Magnetization curves of an Ising model on the cubic lattice of linked octahedra, with J₁, J₂ and J₃

The infinite cubic lattice of linked octahedra consists of the integer points (x, y, z) with exactly two coordinates divisible by 3, with metric R² = x² + y² + z². Each site has a spin σ = ±1, and H = Σ J σᵢσⱼ, counting each pair once, with couplings labelled by symmetry class.

class | R² | example | pairs per site
1 | 1 | (1,0,0) to (2,0,0) | 1/2
2 | 2 | (1,0,0) to (0,1,0) | 2
3 | 4 | (−1,0,0) to (1,0,0) | 1/2

Bound the least energy per site E₀ at each magnetization M from 0 to 1, for (J₁, J₂, J₃) = (6, 3, 2), (3, 1, 1) and (−6, 6, 5).

With spatial averages M = ⟨σ⟩ and C = ⟨σᵢσⱼ⟩, the energy per site is E = (1/2)J₁C₁ + 2J₂C₂ + (1/2)J₃C₃. An inequality that holds in every state of a small cluster can be averaged over all the cluster's symmetry images. That makes it a linear constraint on these moments in any configuration, periodic or not. Below, a, b, c, … are the values on a cluster's sites, in order, and brackets give the classes of their pairs. Coexisting domains of two structures attain the chord between their points (M, E). Kanamori's method proves a chord to be E₀ by writing E minus the chord as a sum of nonnegative terms.

For (6, 3, 2), E = 3C₁ + 6C₂ + C₃. A search of periodic cells suggests these structures, with moments (M, C₁, C₂, C₃):
I: σ = −1 only at (0,0,−1), (1,0,0), (0,2,0), (0,0,1), (1,0,3), (0,1,3), with periods (3,3,0), (3,0,3), (0,3,3) (12-site cell); (0, −1, −1/3, 1/3); E = −14/3
II: σ = −1 only at (0,0,−1), (2,0,0), (0,0,1), (1,0,3), with periods (3,3,0), (3,0,3), (0,3,3) (12-site cell); (1/3, −1/3, −1/3, 1); E = −2
III: σ = −1 only where x ≡ 1 mod 3 (6-site cell); (2/3, 1/3, 1/3, 1/3); E = 10/3
IV: σ = +1 everywhere; (1, 1, 1, 1); E = 10

On the pair a (1,0,0), b (2,0,0) [in class 1], L₁ = ⟨(1−a)(1−b)⟩ = 1 − 2M + C₁ ≥ 0.
On the equilateral triangle a (1,0,0), b (0,1,0), c (0,0,1) [all pairs in class 2], ⟨(a+b+c)²⟩ = 3 + 6C₂ ≥ 1, as the sum is odd, so L₂ = 1 + 3C₂ ≥ 0.
On the regular octahedron a (0,0,−1), b (0,−1,0), c (−1,0,0), d (1,0,0), e (0,1,0), f (0,0,1) [ab, ac, ad, ae, bc, bd, bf, ce, cf, de, df, ef in class 2; af, be, cd in 3], ⟨(a+b+c+d+e+f−1)²⟩ = 7 − 12M + 24C₂ + 6C₃ ≥ 1, so L₃ = 1 − 2M + 4C₂ + C₃ ≥ 0.
Chord I–II is exact, as E − (8M − 14/3) = 3L₁ + (2/3)L₂ + L₃ ≥ 0.
On (1,0,0), (0,1,0) [in class 2], L₄ = ⟨(1−a)(1−b)⟩ = 1 − 2M + C₂ ≥ 0.
On the sites of L₃, ⟨(a+b+c+d+e+f−3)²⟩ = 15 − 36M + 24C₂ + 6C₃ ≥ 1, so L₅ = 7 − 18M + 12C₂ + 3C₃ ≥ 0.
Chord II–III is exact, as E − (16M − 22/3) = 3L₁ + 2L₄ + (1/3)L₅ ≥ 0.
On (−1,0,0), (1,0,0) [in class 3], L₆ = ⟨(1−a)(1−b)⟩ = 1 − 2M + C₃ ≥ 0.
Chord III–IV is exact, as E − (20M − 10) = 3L₁ + 6L₄ + L₆ ≥ 0.

So in a field, with energy E − hM, M = 0 for 0 < h < 8, M = 1/3 for 8 < h < 16, M = 2/3 for 16 < h < 20 and M = 1 for h > 20. A linear program at fixed M also bounds E₀, starting from the range that the one-site moment leaves each term alone (Fréchet's inequalities). The table gives its bound at the M of I, II and III as larger clusters are admitted, and the worst gap there, relative to the 14/3 by which I beats a random arrangement with the same M, which has E = 0.

M | 0 | 1/3 | 2/3 | gap
each term alone (Fréchet) | −10 | −10/3 | 10/3 | 114%
plus L on ≤ 3 sites | −6 | −10/3 | 10/3 | 29%
plus L on ≤ 6 sites | −14/3 | −2 | 10/3 | 0

For (3, 1, 1), E = (3/2)C₁ + 2C₂ + (1/2)C₃. The candidates are:
V: σ = −1 only where x + y + z ≡ 1 mod 3 (6-site cell); (0, −1, 0, −1); E = −2
VI: σ = −1 only where x − y ≡ 1 mod 3 (6-site cell); (1/3, −1/3, 0, −1/3); E = −2/3
III: M = 2/3, E = 4/3
IV: M = 1, E = 4

Chord V–VI is exact, as E − (4M − 2) = (3/2)L₁ + (1/2)L₃ ≥ 0.
Chord VI–III is exact, as E − (6M − 8/3) = (3/2)L₁ + (1/6)L₅ ≥ 0.
Chord III–IV is exact, as E − (8M − 4) = (3/2)L₁ + 2L₄ + (1/2)L₆ ≥ 0.
So M = 0 for 0 < h < 4, M = 1/3 for 4 < h < 6, M = 2/3 for 6 < h < 8 and M = 1 for h > 8. At M = 0 the linear program's bound, with Fréchet's inequalities always kept, drops from −2 to −8/3 without L₃. No other single L matters there.

For (−6, 6, 5), E = −3C₁ + 12C₂ + (5/2)C₃. The candidates are:
VII: σ = −1 only at (0,−1,0), (1,0,0), (2,0,0), (0,1,0), (0,2,0), (0,1,3), with periods (3,3,0), (3,0,3), (0,3,3) (12-site cell); (0, 1, −1/3, 1/3); E = −37/6
VIII: σ = −1 only where y ≡ 1, 2 mod 3 (6-site cell); (1/3, 1, −1/3, 1); E = −9/2
IX: σ = −1 only where 3x + y + 3z ≡ 1, 2 mod 6 (12-site cell); (2/3, 1, 1/3, 1/3); E = 11/6
IV: M = 1, E = 23/2

Chord VII–VIII is exact, as E − (5M − 37/6) = (2/3)L₂ + (5/2)L₃ + 3(1 − C₁) ≥ 0.
Chord VIII–IX is exact, as E − (19M − 65/6) = 2L₄ + (5/6)L₅ + 3(1 − C₁) ≥ 0.
Chord IX–IV is exact, as E − (29M − 35/2) = 12L₄ + (5/2)L₆ + 3(1 − C₁) ≥ 0.
So M = 0 for 0 < h < 5, M = 1/3 for 5 < h < 19, M = 2/3 for 19 < h < 29 and M = 1 for h > 29. At M = 0 the linear program's bound drops from −37/6 to −13/2 without L₂ and −19/2 without L₃. No other single L matters there.

The searches whose results were kept took under 0.01 s, with candidate clusters and inequalities already listed.